A one-dimensional cluster A₃B with contact forces

The real line holds three bosons A of mass 1 and one particle B of mass 3. H = Σpᵢ²/2mᵢ + Σgᵢⱼδ(xᵢ − xⱼ) over six pairs (ħ = 1), where g(AA) = −3 and g(AB) = −2. Is A₃B stable, and where is the bottom E of its spectrum?

Decimal bounds, including those on the margin of stability, are rounded outwards (lower ones down, upper ones up). Percentages come from the printed bounds.

A pair of reduced mass μ has the cusp exp(−κ|x|), with κ = −μg: κ(AA) = 3 × 1/2 = 3/2 and κ(AB) = 2 × 3/4 = 3/2. So A₂ is bound at −½ × 3/2 × 3 = −9/4 and AB is bound at −½ × 3/2 × 2 = −3/2.

Hall–Post: the internal kinetic energy is the sum of the pairs' relative ones with weights (mᵢ + mⱼ)/6, and each weight divides that pair's energy. That gives E ≥ −3 × (9/4)/(1/3) − 3 × (3/2)/(2/3) = −27.

Barta: E is at least the least Hψ/ψ of any positive ψ. The product ψ of the six cusps cancels every δ, and decays in each gap at the rate a = Σκ of the pairs spanning it. With vᵢ = −∂ᵢ ln ψ/mᵢ, the two orderings up to reflection have
ordering | a | v | Hψ/ψ = −Σ½mv² | probability
AAAB | 9/2, 6, 9/2 | −9/2, −3/2, 3/2, 3/2 | −81/8 − 9/8 − 9/8 − 27/8 = −63/4 | 1/2
AABA | 9/2, 6, 9/2 | −9/2, −3/2, 1/2, 9/2 | −81/8 − 9/8 − 3/8 − 81/8 = −87/4 | 1/2
The least value, in AABA, proves E ≥ −87/4 = −21.7500. The probabilities go as 1/Πa, and averaging gives E ≤ −75/4 = −18.7500.

The v need not be a gradient. Squaring ∂ᵢ + mᵢvᵢ proves E ≥ −max Σ½mv² whenever the separation speeds of two neighbours, before and after their exchange, add up to at least −2g: 6 for AA and 4 for AB. The optimum rounds to this, with v reversed and negated in mirror images.
ordering | v | Σ½mv²
AAAB | −4.82, −1.82, 1.18, 1.83 | 18.99195
AABA | −4.39, −1.39, 0.61, 3.96 | 19.00105
In AABA, for instance, AA has 2 × 3 = 6, AB has 2 + 2 = 4 with ABAA and BA has 3.35 + 0.65 = 4 with AAAB. Hence E ≥ −19.00105.

For an upper bound, let the rate in a gap depend freely on the two groups that it separates: a = 4.4 for A–A₂B, 5.1 for B–A₃ and 6.1 for A₂–AB.
ordering | probability | v | Σ½mv² | contacts Σga
AAAB | 0.4632 | −4.4, −1.7, 1, 1.7 | 15.96 | −13.2 − 18.3 − 10.2 = −41.7
AABA | 0.5368 | −4.4, −1.7, 17/30, 4.4 | 21.29 | −13.2 − 12.2 − 8.8 = −34.2
The unrounded entries give E ≤ −18.8541, and sums of 3, 8 and 24 such functions, with identical particles told apart and then symmetrized, give −18.8939, −18.9175 and −18.9228 (1.1 s).

Against E ≤ −18.9228, relative gaps are 43% for Hall–Post, 15% for Barta and 0.39% for the unrounded v, whose bound is −18.9972 (8 ms). Uncertified, the optimum's multipliers (and the trial state) give probability 0.581 (0.556) to AABA and 0.419 (0.444) to AAAB, while ⟨δ⟩ is 2.45 (2.44) for AA and 2.65 (2.65) for AB.

The same bound on the fragments gives thresholds of −9 for B + A₃, at least −7.0840 for A + A₂B and −15/4 for A₂ + AB. So A₃B is stable, by at least 9.9228 and at most 9.9972, against B + A₃.